Three strictly correlated electrons in a dot of 11 squares

In the continuous plane, the density ρ is constant on unit squares, listed with their lowest corners: A (1,0) 0.4, B (2,0) 0.4, C (0,1) 0.3, D (1,1) 0.2, E (2,1) 0.2, F (0,2) 0.1, G (1,2) 0.1, H (2,2) 0.1, J (0,3) 0.4, K (1,3) 0.4, L (2,3) 0.4. Pairs at distance d repel with w = 1/d. V is the least mean repulsion of any plan, a joint distribution of the 3 positions with density ρ.

Bounds on V are rounded outwards (lower ones down, upper ones up). Gaps come from the printed numbers.

With ∫rρ = (4.8, 6.4) and ∫r²ρ = 28.40, the mean d² of a pair is at most (28.40 − 64/3) ≈ 7.07, which would need a fixed centre of mass. As w is falling and convex in d², V ≥ 1.128.

A plan on cell centres becomes a continuous one, with the same distances, when all particles slide together across their cells. This one gives V ≤ 1.309:
probability | cells | d² | repulsion, rounded
0.1 | AGL | 4, 10, 2 | 0.500 + 0.316 + 0.707 = 1.523
0.1 | AHJ | 5, 10, 5 | 0.447 + 0.316 + 0.447 = 1.210
0.2 | AJL | 10, 10, 4 | 0.316 + 0.316 + 0.500 = 1.132
0.1 | BCK | 5, 10, 5 | 0.447 + 0.316 + 0.447 = 1.210
0.1 | BDJ | 2, 13, 5 | 0.707 + 0.277 + 0.447 = 1.431
0.1 | BDK | 2, 10, 4 | 0.707 + 0.316 + 0.500 = 1.523
0.1 | BFL | 8, 9, 5 | 0.354 + 0.333 + 0.447 = 1.134
0.2 | CEK | 4, 5, 5 | 0.500 + 0.447 + 0.447 = 1.394

For a lower bound, take any plan and round each coordinate up or down at random, independently and without bias, to a mesh of spacing h. That adds a variance of h²/6 on average, so if w″ ≤ κ the repulsion rises by at most κh²/6 for each pair and axis, or κh² in all. Lowering 1/d to (3c² − d²)/(2c³) for d < c makes κ = 2/c³. Whatever the plan, each cell's weight goes equally to its corners, giving node occupations m. So for any potential u on the nodes, the rounded plan costs at least the mesh bound, Σmu + min(repulsion − Σu), minimized over all their configurations. For h = 1 and c = 2.5, with an optimal u rounded:
y = 0, x = 1, 2, 3: m = 0.1, 0.2, 0.1; u = 0.076, 0.076, 0
y = 1, x = 0, 1, 2, 3: m = 0.075, 0.225, 0.3, 0.15; u = 0.113, 0.263, 0.273, 0.132
y = 2, x = 0, 1, 2, 3: m = 0.1, 0.175, 0.15, 0.075; u = 0.172, 0.355, 0.365, 0.183
y = 3, x = 0, 1, 2, 3: m = 0.125, 0.25, 0.25, 0.125; u = 0.135, 0.291, 0.297, 0.163
y = 4, x = 0, 1, 2, 3: m = 0.1, 0.2, 0.2, 0.1; u = 0.007, 0.128, 0.128, 0.024
Rounded down, Σmu is 0.5785 and the minimum is 0.5526, with particles at (1, 0), (1, 3) and (3, 3).

Finer meshes, with upper bounds from sliding plans across cells of side h (the best of which stands for V in gap/V), give
h | nodes | c | mesh bound | κh², rounded up | V ≥ | V ≤ | gap/V | time
1 | 19 | 2.5 | 1.131 | 0.128 | 1.003 | 1.309 | 25% | 0.03 s
1/2 | 59 | 2.3 | 1.181 | 0.042 | 1.139 | 1.239 | 8.2% | 0.07 s
1/3 | 121 | 2.2 | 1.195 | 0.021 | 1.174 | 1.229 | 4.5% | 0.3 s
1/4 | 205 | 2.1 | 1.205 | 0.014 | 1.191 | 1.225 | 2.8% | 1 s
1/6 | 439 | 2.1 | 1.2070 | 0.0060 | 1.2010 | 1.2222 | 1.7% | 11 s

Averages over the finest plan (uncertified):
one electron in | the others' centre | nearest neighbour
A, around (1.5, 0.5) | (1.6, 3.0) | 2.3
B, around (2.5, 0.5) | (1.3, 2.7) | 2.3
C, around (0.5, 1.5) | (2.1, 2.2) | 2.2
D, around (1.5, 1.5) | (1.8, 2.6) | 2.2
E, around (2.5, 1.5) | (1.0, 2.2) | 2.1
F, around (0.5, 2.5) | (2.3, 2.2) | 2.2
G, around (1.5, 2.5) | (1.6, 2.0) | 2.0
H, around (2.5, 2.5) | (1.0, 2.1) | 2.2
J, around (0.5, 3.5) | (2.0, 1.8) | 2.2
K, around (1.5, 3.5) | (1.7, 1.1) | 2.2
L, around (2.5, 3.5) | (1.2, 1.8) | 2.2